Ground-state bootstrap of a Kerr oscillator and one linear mode with one-photon driving

Bosonic modes a and b have, with no cut-off on the number of quanta,
  H = a†²a² + a†a + 0.5(a† + a) + 2b†b − 0.5(a†b†a + a†ab) + 2(a†b + b†a).
Bound its lowest eigenvalue E₀ on both sides.

Bounds, including derived ones, are rounded outwards (lower ones down, upper ones up). Widths and growth factors come from the printed numbers, and keep two significant digits.

Means are taken in a ground state, averaged over complex conjugation, so they are real. The equations of motion are
  [a, H] = 2a†a² − 0.5b†a − 0.5ab + a + 2b + 0.5
  [b, H] = −0.5a†a + 2a + 2b
Stationarity, ⟨[O, H]⟩ = 0, gives
  O = a: 2⟨a†a²⟩ − 0.5⟨ab⟩ − 0.5⟨b†a⟩ + ⟨a⟩ + 2⟨b⟩ + 0.5 = 0
  O = b: −0.5⟨a†a⟩ + 2⟨a⟩ + 2⟨b⟩ = 0
  O = a²: 4⟨a†a³⟩ − ⟨a²b⟩ − ⟨b†a²⟩ + 4⟨a²⟩ + 4⟨ab⟩ + ⟨a⟩ = 0
  O = a†b: −2⟨a†b†a²⟩ − 0.5⟨a†a²⟩ + 0.5⟨b†ab⟩ + 0.5⟨b†²a⟩ + 2⟨a†a⟩ + ⟨b†a⟩ − 2⟨b†b⟩ − 0.5⟨b⟩ = 0
  O = ab: 2⟨a†a²b⟩ − 0.5⟨a†a²⟩ − 0.5⟨ab²⟩ − 0.5⟨b†ab⟩ + 2⟨a²⟩ + 3⟨ab⟩ + 2⟨b²⟩ − 0.5⟨a⟩ + 0.5⟨b⟩ = 0
No operator lowers the ground energy, so ⟨O†[H, O]⟩ ≥ 0:
  O = a: −2⟨a†²a²⟩ + ⟨a†ab⟩ − ⟨a†a⟩ − 2⟨b†a⟩ − 0.5⟨a⟩ ≥ 0
  O = a†: 2⟨a†²a²⟩ − ⟨a†ab⟩ + 5⟨a†a⟩ + 2⟨b†a⟩ + 0.5⟨a⟩ − ⟨b⟩ + 1 ≥ 0
  O = b: 0.5⟨a†ab⟩ − 2⟨b†a⟩ − 2⟨b†b⟩ ≥ 0
  O = b†: −0.5⟨a†ab⟩ + 2⟨b†a⟩ + 2⟨b†b⟩ + 2 ≥ 0
  O = a†a: −2⟨b†a⟩ − 0.5⟨a⟩ ≥ 0
  O = a†b: 2⟨a†²b†a²b⟩ + 0.5⟨a†²a²b⟩ − ⟨a†b†ab²⟩ − 2⟨a†b†a²⟩ + 3⟨a†b†ab⟩ + 2⟨b†²ab⟩ + ⟨a†ab⟩ + 0.5⟨b†ab⟩ − ⟨b†b²⟩ − 2⟨b†a⟩ − ⟨b†b⟩ ≥ 0

For a short certificate, H equals −3.54 + v†Gv, where the positive pivots of G's Gaussian elimination show that it is a sum of squares:
  v = (b, a†a, b†, a, a†, 1), G = [1.9844, −0.6042, 0, 1.915, 0.0272, 0.1946; −0.6042, 1, 0.1042, −0.6927, 0.6927, −1.336; 0, 0.1042, 0.0156, −0.0272, 0.085, −0.1946; 1.915, −0.6927, −0.0272, 2.0425, 0, 0.751; 0.0272, 0.6927, 0.085, 0, 0.6295, −0.9437; 0.1946, −1.336, −0.1946, 0.751, −0.9437, 2.8949], pivots ≈ 2.0, 0.82, 0.0023, 0.10, 0.0011, 0.0088
So E₀ ≥ −3.54.

By themselves, squares O†O with O above weight 2 add nothing, since their leading terms can't cancel. They count in the rows that impose both ⟨O†O⟩ ≥ 0 and ⟨O†[H, O]⟩ ≥ 0. The weights are 1 for a and 2 for b. The table has the least and greatest ⟨H⟩ that the constraints allow, for all O up to a weight, from exactly checked semidefinite duals. The width between them is relative to 0.701, the best upper bound's gain over the best coherent state, whose energy is about −2.743.

constraints | free moments | lower | upper | width | seconds
squares only | 16 | −3.489 | none | — | 0.02
both, weight 2 | 14 | −3.489 | −1.937 | 2.2 | 0.04
both, weight 3 | 35 | −3.489 | −1.937 | 2.2 | 0.2
both, weight 4 | 60 | −3.44409227 | −3.444072 | 2.9×10⁻⁵ | 0.6
both, weight 5 | 105 | −3.444092141 | −3.444092103 | 5.4×10⁻⁸ | 13

A trial state with 30 oscillator states a mode gives E₀ ≤ −3.444092139. With constraints left out at weight 4, each bound's distance from the opposite end of the best interval, [−3.444092141, −3.444092139], grows by the factor in brackets:

restriction | lower | upper
O above weight 2 only annihilates | −3.489 (×3.4×10⁵) | −1.937 (×75000)
O above weight 2 has at most one creation operator | −3.444124 (×240) | −3.4422 (×94)
no O above weight 2 mixes modes | −3.4459 (×14000) | −3.351 (×4600)
⟨O†[H, O]⟩ ≥ 0 only to weight 3, stationarity kept | −3.44432 (×1700) | −3.428 (×800)
⟨O†O⟩ only to weight 3 | −3.44454 (×3400) | −3.4414 (×130)

With ⟨H⟩ at most the trial state's energy, the constraints bound other means, beside uncertified values.

mean of | certified at weight 4 | an optimum with squares only
a†a | [2.36166, 2.36167] | 2.37
b†b | [4.31703, 4.31705] | 4.32
a†²a² | [4.33781, 4.33782] | 4.28
a† + a | [−2.97014, −2.97013] | −2.93
a†² + a² | [3.69589, 3.69590] | 3.61
a†b + b†a | [−6.21969, −6.21967] | −6.24
a†b† + ab | [−6.07136, −6.07135] | −6.04
a†b†ab | [9.98533, 9.98534] | not fixed

The best coherent state, rounded to a = −1.4 and b = 1.9, gives E₀ ≤ −2.742. The ratio ⟨a†²a²⟩/⟨a†a⟩² is in [0.7777, 0.7778], so the number distribution is narrower than Poisson's. The variance of a + a† is in [0.5974, 0.5976], below the vacuum's 1. The covariance of a†a and b†b is negative, in [−0.21012, −0.21001].